The best order of 4 unequal ions in a linear harmonic trap

4 classical particles move on the x axis: 1 of kind A (charge q = 1, trap energy 0.5x²), 2 of kind B (charge q = 1, trap energy 1.5x²) and 1 of kind C (charge q = 4, trap energy x²). A pair at distance r adds qq′/r. Find the order in the ground state, and enclose its energy E₀.

Bounds, including the cost of other orders, are rounded outwards (lower ones down, upper ones up), and the closest rival's energy down and its slack up. Percentages come from the printed bounds.

Clusters first. Write each trap energy as kx²/2. The k total 9, so Lagrange's identity bounds the trap energy below by Σ_pairs kk′r²/18, and each pair can be minimized alone.
pair | number | energy | best r | minimum
AB | 2 | (1/6)r² + 1/r | 1.442 | 1.0400
AC | 1 | (1/9)r² + 4/r | 2.621 | 2.2894
BB | 1 | (1/2)r² + 1/r | 1 | 1.5000
BC | 2 | (1/3)r² + 4/r | 1.817 | 3.3019
So E₀ ≥ 12.47. The sum of a triple's three such pair energies has the minimum (certified as below) ABB 3.792 (×1), ABC 6.699 (×2), BBC 8.489 (×1). Each pair lies in 2 triples, and dividing the total by 2 gives E₀ ≥ 12.83.

In a fixed order each pair energy is convex in x′ − x, so it lies above its tangent at trial positions, a constant force qq′/r². The particles then decouple. With G the net force on one from the others, minimizing kx²/2 − Gx gives E ≥ E_trial − Σ (kx − G)²/(2k) for that whole order. Take ABBC at −1.6, −0.6, 0.1, 1.6. For each later particle, a row gives the distance, the pair energy and the force on that particle.
A₁ | 1, 1, 1 | 1.7, 0.588, 0.346 | 3.2, 1.25, 0.391
B₂ | 0.7, 1.429, 2.041 | 2.2, 1.818, 0.826
B₃ | 1.5, 2.667, 1.778
particle | G | kx | slack
A₁ | −1.737 | −1.6 | 0.00938
B₂ | −1.867 | −1.8 | 0.000748
B₃ | 0.609 | 0.3 | 0.0159
C₄ | 2.995 | 3.2 | 0.0105
The rows' pair energies sum to 2.838 + 3.247 + 2.667, and the trap adds 4.395. The minimum for ABBC is therefore in [13.110, 13.147].

trial for ABBC | lower | upper | gap/E₀
equal spacing 1.1 from −1.75, matched to the equilibrium | 10.8 | 13.9 | 24%
equilibrium rounded to 0.1 | 13.110 | 13.147 | 0.28%
equilibrium rounded to 0.01 | 13.13705 | 13.13789 | 0.0064%
equilibrium rounded to 0.001 | 13.1376807 | 13.1376850 | 3.3×10⁻⁵%
Measured from the final upper bound, the cluster bounds leave 5.1% and 2.3%.

The closest rival, BABC, taken at −1.1, −0.5, 0.2, 1.7, has the unbalanced forces −0.58, 0.411, 0.255, −0.286, so it can't go below its energy less its slack, 14.667 − 0.172 = 14.495. Certifying all 6 orders (up to reflection) at their equilibria, in interval arithmetic, took under 0.01 s.
rank | order | spacings | E, at least
1 | ABBC | 1.04, 0.72, 1.45 | 13.1376835
2 | BABC | 0.65, 0.71, 1.44 | 14.64
3 | BBAC | 0.70, 0.71, 1.38 | 14.71
4 | ACBB | 1.40, 1.21, 0.72 | 15.49
5 | ABCB | 1.04, 1.11, 1.05 | 16.52
6 | BACB | 0.61, 1.12, 1.03 | 18.36
The first equilibrium's energy is at most 13.1376836. So 13.1376835 ≤ E₀ ≤ 13.1376836, and the ground state is ABBC. Any inequivalent order costs at least 1.5 more, about 11% of E₀.